Five neutrons in the 0k17/2 shell with a Gaussian force: bounds on the lowest I = 33/2 level

Five neutrons occupy one j = 17/2 orbit, a finite basis of 18 states. In MeV,
H = −2 n₀ − 1.71 n₂ − 1.2 n₄ − 0.69 n₆ − 0.29 n₈ + 0.03 n₁₀ + 0.32 n₁₂ + 0.71 n₁₄ + 1.55 n₁₆,
where n_J counts the pairs of angular momentum J = 0, 2, …, 16. The pair energies come, scaled and rounded, from an attraction ∝ exp(−r²/μ²) in even partial waves, and a repulsion half as strong in odd ones, with μ = 2 in units of the oscillator length. Bound E, the lowest of the 15 levels with total spin I = 33/2.

Bounds are rounded outwards (lower ones down, upper ones up), and the certificate's collected terms down. Gaps and percentages come from the printed numbers.

⟨H⟩ depends only on the mean n_J ≥ 0, so minimizing it under any conditions that every state obeys bounds E from below. There are 5·4/2 = 10 pairs, so E ≥ 10·(−2) = −20. Written as a sum over pairs, I² fixes X = 6 n₂ + 20 n₄ + 42 n₆ + 72 n₈ + 110 n₁₀ + 156 n₁₂ + 210 n₁₄ + 272 n₁₆ at I(I + 1) + 5·3·j(j + 1) = 1155/4 + 4845/4 = 1500. These sum rules give −0.65, at n₀ = 20/7 and n₁₄ = 50/7.

The square of the rank-k multipole operator (k = 2, …, 17) can't be negative. Recoupled into pairs, it is G_k = 5 + 2 Σ R_k(J) n_J ≥ 0, with R_k(J) = −18{17/2 17/2 J; 17/2 17/2 k} (a 6j symbol). With v particles unpaired (the seniority), the quasi-spin Casimir gives n₀ = (5 − v)(15 − v)/36. The levels divide into 2 with v = 3 and 13 with v = 5, so n₀ ≤ 2/3.

Of these 17 inequalities the minimum violates eight. Each step imposes the violated one that raises the bound most. Only the closest runners-up are named, and bounds come from the unrounded minima.
1. G₃ = 5 − (9044 n₀ + 7091 n₂ + 3241 n₄ − 994 n₆ − 3766 n₈ − 3595 n₁₀ − 329 n₁₂ + 3640 n₁₄ + 1904 n₁₆)/4522 is −6.46 there. Imposing G₃ ≥ 0 gives E ≥ 1.03, at n₀ ≈ 1.454, n₁₂ ≈ 5.455 and n₁₄ ≈ 3.091. In its place, G₉ (which was −5.7) would give −0.14, n₀ ≤ 2/3 would give −0.17 and G₁₇ (which was −0.71) would give −0.35.
2. Imposing n₀ ≤ 2/3 gives E ≥ 1.12, at n₀ = 2/3, n₂ ≈ 0.890, n₁₂ ≈ 5.16 and n₁₄ ≈ 3.29. In its place, G₁₁ (which was −2.4) would give 1.10.
Now all 17 hold. For a certificate, subtract the conditions with rounded multipliers, collect terms, and give all 10 pairs the lowest coefficient:
H ≥ H − 0.232 G₃ − 0.124 (2/3 − n₀) − 0.011 (X − 1500)
≥ 15.2573 − 1.4120 n₀ − 1.4122 n₂ − 1.2538 n₄ − 1.2030 n₆ − 1.2753 n₈ − 1.3645 n₁₀ − 1.4129 n₁₂ − 1.4133 n₁₄ − 1.3444 n₁₆
≥ 15.2573 − 10·1.4133 ≥ 1.12.
Leaving out one group at a time, the linear program falls to −0.17 without the odd-rank G_k and to 1.10 without seniority, and can spare the even-rank G_k.

Trial states in this sector bound E from above. One of greatest G₂, with n_J ≈ 0.07, 0.68, 1.18, 0.84, 1.06, 0.90, 0.85, 1.24, 3.20, gives E ≤ 2.55. The best I = 33/2 vector in 97 determinants (10 ms), with n_J ≈ 0.22, 0.65, 0.42, 0.44, 0.58, 1.14, 2.38, 3.28, 0.89, gives E ≤ 1.98. The best vector's excess of 0.86 MeV over 1.12 comes from the certificate's terms (multiplier times value in the unrounded state), led by 0.232·1.88 for G₃ (51%), 0.2103·0.440 for n₆ (11%), 0.138·0.578 for n₈ (9%), 0.1595·0.417 for n₄ (8%) and 0.0689·0.893 for n₁₆ (7%).

For O of the form a†a†a† (T1) or a†a†a (T2), the three-body terms of O†O + OO† ≥ 0 cancel, which leaves 46 matrix conditions on the n_J, of size ≤ 9. Step 2 violates 14, above all T2 at rank 11/2. That one implies −80 n₀ − 33 n₂ − 4 n₄ + 48 n₆ + 49 n₈ + 115 n₁₀ + 7 n₁₂ − 18 n₁₄ + 2 n₁₆ ≥ 0, where step 2 has −106, and this cut alone gives 1.18. With all 46, a minimum (uncertified) has n_J ≈ 0.67, 1.01, 0.00, 0.00, 0.00, 1.28, 3.25, 2.96, 0.82.
conditions | E ≥ | gap | time
sum rules | −0.65 | 74% | <1 ms
linear program | 1.12 | 24% | 2 ms
+ T1 | 1.12 | 24% | 30 ms
+ T2 | 1.38 | 17% | 70 ms
Gaps to the upper bound are shares of the 3.55 MeV spread of the pair energies. So 1.38 ≤ E ≤ 1.98 MeV, with the lower bound from the T2 row, whose own certificate isn't printed.

Nearby spins have these numbers of levels, two lower bounds and upper bound.
I | levels | linear program | + T1, T2 | E ≤
25/2 | 19 | −0.20 | 0.04 | 0.45
27/2 | 17 | 0.10 | 0.34 | 1.13
29/2 | 17 | 0.42 | 0.67 | 1.37
31/2 | 15 | 0.76 | 1.01 | 1.85
33/2 | 15 | 1.12 | 1.38 | 1.98
35/2 | 13 | 1.51 | 1.77 | 2.35
37/2 | 12 | 1.93 | 2.19 | 2.84
39/2 | 10 | 2.37 | 2.63 | 3.05
A further trial vector, of unrestricted spin, puts the ground state at or below −0.82. Run on all 32 possible spins, listed or not, the linear program leaves I ≤ 19/2 for it, the least bound among the rest being −0.72 at I = 21/2. Adding T1 and T2 leaves I ≤ 17/2, the least bound among the rest being −0.73 at I = 19/2.